Stark shift of carbamoyl fluoride at 10 kV/cm

Treat carbamoyl fluoride (SMILES NC(=O)F) as a rigid rotor with principal axes a, b and c, ignoring nuclear spin. Its calculated dipole (B3LYP/def2-SVPD) is 2.79 D along the a axis and 2.95 D along the b axis. With no angular momentum about the field, a state is a function of the field's direction n = (x, y, z) in the frame (a, b, c). In GHz, with its rounded rotational constants, a coupling of 0.5034 per D·kV/cm and L = −i n×∇ on the unit sphere,

H = 11.26 L_x² + 11.14 L_y² + 5.598 L_z² − 14x − 14.9y.

Bound its lowest eigenvalue E, and how well 10 kV/cm orients the dipole. All claims are about this model, not about experiment.

Bounds, including derived ones and any figure marked "at least", are rounded outwards (lower ones down, upper ones up), and the field term's minimum is rounded down. Gaps and percentages come from the printed bounds.

The field term alone gives E ≥ −20.4453. To use the kinetic energy, take Barta's bound E ≥ min Hψ/ψ with ψ = exp(k·n). The linear part of this local energy is (16.738k_x − 14)x + (16.858k_y − 14.9)y, when k_z = 0, and the rest is −11.26(n×k)_x² − 11.14(n×k)_y² − 5.598(n×k)_z². Cancelling the linear part, with k ≈ (0.836, 0.884, 0), proves E ≥ −16.6. The better choice k = (0.5, 0.55, 0) has

Hψ/ψ ≈ −5.631x − 5.628y − 1.693x² + 3.079xy − 1.4y² − 6.191z².

Add 6.2(x² + y² + z² − 1), which is zero, and complete the squares:

4.507(x + 0.3416y − 0.6247)² + 4.275(y − 0.4333)² + 0.00885z² − 8.762.

Done in exact fractions, this gives E ≥ −8.77.

From above, k = (0.67, 0.7, 0) has |⟨n⟩| = coth 2|k| − 1/(2|k|) = 0.526338, with |k| = 0.968969, and energy (0.526338/0.968969)(8.369·0.67² + 8.429·0.7² − 14·0.67 − 14.9·0.7). Hence E ≤ −6.476.

For a convergent ladder, keep the spherical harmonics up to J, and within the rest replace the field term by its minimum, about −20.4453. That lowers H and leaves only shell J + 1 coupled; higher shells lie above 5.598(J + 2)(J + 3) − 20.4453. At J = 0 the coupled levels solve E = −14²/[3(−3.71 − E)] − 14.9²/[3(−3.59 − E)], the rest of shell 1 lies at 1.95, and the bound is the least of all these.

J | lower | Ritz (upper) | gap/|E| | time
0 | −14 | 0 | 214% | 5 ms
1 | −6.83 | −6.08 | 11% | 6 ms
2 | −6.545 | −6.533 | 0.18% | 6 ms
3 | −6.542452 | −6.542373 | 0.0012% | 8 ms
4 | −6.5424413 | −6.5424409 | 6.1×10⁻⁶% | 6 ms

So the exponentials miss E by 34% from below and 1.0% from above, and the ladder passes them at J = 1 and J = 2. Second-order perturbation theory, −(14²/16.738 + 14.9²/16.858)/3 = −8.29, is too low by at least 1.7. Harmonic libration about the field, with quanta 15.13 and 21.40, gives half their sum less 20.4453, or −2.18, too high by at least 4.3. Taken alone, the dipole along a gives [−3.4135, −3.4134] and the dipole along b gives [−3.7917, −3.7916]; their sum is too low by at least 0.66.

E is concave in the field, and its slope against the relative field is −√(14² + 14.9²)⟨cos⟩, for the angle between dipole and field. At 9.9 and 10.1 kV/cm it is at least −6.43378 and −6.65162, against at most −6.54244 midway. So (−6.43378 + 6.54244)/0.01 ≤ √(14² + 14.9²)⟨cos⟩ ≤ (−6.54244 + 6.65162)/0.01, and for carbamoyl fluoride ⟨cos⟩ lies in [0.5314, 0.5341]. The last Ritz state has ⟨n⟩ = (0.366, 0.387, 0), uncertified, for a dipole along (0.685, 0.729, 0). The next eigenvalue of this H, 16.738 above E without a field, lies in [13.95851, 13.95853] by the last row's matrices, which is 20.5009 to 20.5010 above it.

Gaps and ratios use the printed bounds unless stated. Intermediate decimals and uncertified values are each rounded from full precision. The comparisons with E use the table's best bounds, which are tighter than the worked exponentials'.